He⁺ in a spherical cavity with a screening cloud and a Robin wall: local-energy bounds

In atomic units, H = −½∇² − 2/r + 6 − 8r² acts in the 3D continuum region r < 0.5, with ∂ψ/∂r = −ψ at r = 0.5. The terms after the first two are the potential of a uniform cloud of charge −2 that fills the ball. Bound E, the lowest level with ℓ = 1, from both sides. Levels are counted within that sector.

Bounds are rounded outwards (lower ones down, upper ones up). Gaps come from the printed numbers.

Put r = ½x and write the radial function as r f(x). On 0 < x < 1,
  Hf = [−2x f″ − 8f′ − (4 − 6x + 2x³)f]/x.
The boundary condition is f′(1) = −(3/2)f(1). If f > 0 inside, E lies between the extremes of the local energy e = Hf/f (Barta). For e to stay finite, f needs f′(0) = −½f(0) (the cusp).

For f = a₀ + a₁x + a₂x² that means a₀ + 2a₁ = 0 and 3a₀ + 5a₁ + 7a₂ = 0, so f = 14 − 7x − x². Then e = (132 − 38x − 34x² + 14x³ + 2x⁴)/(14 − 7x − x²), which is least at x = 0 and greatest at x = 1, so 66/7 ≤ E ≤ 38/3.

Degree 3 allows:
  f = 54 − 27x − 9x² + 4x³,
  f′ = −27 − 18x + 12x²,
  f″ = −18 + 24x,
  x·Hf = 612x − 270x² − 178x³ + 78x⁴ + 18x⁵ − 8x⁶,
  e = (612 − 270x − 178x² + 78x³ + 18x⁴ − 8x⁵)/(54 − 27x − 9x² + 4x³).
Expand both polynomials in x^j(1 − x)^(5 − j):
j | numerator | denominator | ratio
0 | 612 | 54 | 11.333
1 | 2790 | 243 | 11.481
2 | 4862 | 423 | 11.494
3 | 4044 | 355 | 11.392
4 | 1620 | 143 | 11.329
5 | 252 | 22 | 11.455
The denominators are positive, so f has no other zero and e is a weighted mean of the ratios. Rows 4 and 2, rounded outwards, prove 11.328 ≤ E ≤ 11.495. Subdivision sharpens that to 11.333 ≤ E ≤ 11.455, with e least at x = 0.

Degree 7 does better:
  f = 10122 − 5061x − 1726x² + 952x³ − 262x⁴ + 75x⁵ + 41x⁶ − 15x⁷,
  f′ = −5061 − 3452x + 2856x² − 1048x³ + 375x⁴ + 246x⁵ − 105x⁶,
  f″ = −3452 + 5712x − 3144x² + 1500x³ + 1230x⁴ − 630x⁵,
  x·Hf = 115496x − 57734x² − 19736x³ + 10882x⁴ − 2848x⁵ + 482x⁶ + 830x⁷ − 240x⁸ − 82x⁹ + 30x¹⁰,
  e = (115496 − 57734x − 19736x² + 10882x³ − 2848x⁴ + 482x⁵ + 830x⁶ − 240x⁷ − 82x⁸ + 30x⁹)/(10122 − 5061x − 1726x² + 952x³ − 262x⁴ + 75x⁵ + 41x⁶ − 15x⁷).
Expand both polynomials in x^j(1 − x)^(9 − j):
j | numerator | denominator | ratio
0 | 115496 | 10122 | 11.410393
1 | 981730 | 86037 | 11.410556
2 | 3676248 | 322178 | 11.410612
3 | 7957842 | 697410 | 11.410565
4 | 10967380 | 961160 | 11.410566
5 | 9969828 | 873737 | 11.410559
6 | 5969718 | 523183 | 11.410382
7 | 2266740 | 198656 | 11.410378
8 | 494348 | 43323 | 11.410752
9 | 47080 | 4126 | 11.410567
Rows 7 and 8, rounded outwards, prove 11.410377 ≤ E ≤ 11.410752. Subdivision sharpens that to 11.410393 ≤ E ≤ 11.410611, with e least at x = 0.

The next level in the sector is Δ ≈ 58.0 higher. Polynomials fitted to flatten e about a numerical solution's energy, checked exactly, give:
degree | lower | upper | gap/Δ | seconds
4 | 11.366 | 11.459 | 0.0016 | 0.007
6 | 11.4099 | 11.4112 | 2.2e-5 | 0.01
8 | 11.4105452 | 11.4105492 | 6.9e-8 | 0.01

At E ≈ 11.411 the eigenfunction's series begins 1 − 0.5x − 0.171x² + 0.0941x³ − 0.0260x⁴ + 0.00743x⁵, and f/10122 begins 1 − 0.5x − 0.171x² + 0.0941x³ − 0.0259x⁴ + 0.00741x⁵. The printed f of degree 7 has ⟨r⟩ ≈ 0.3909, against 0.3909 for the eigenfunction (both uncertified). Its bounds are 3.8e-6 Δ apart, while its mean energy agrees with E to 1e-8 Δ.

Local-energy bounds on the same level with ∂ψ/∂r = −σψ at r = 0.5:
σ | lower | upper
0 | 8.057 | 8.058
2 | 14.268 | 14.269
20 | 31.377 | 31.378
∞ (ψ = 0) | 38.163 | 38.164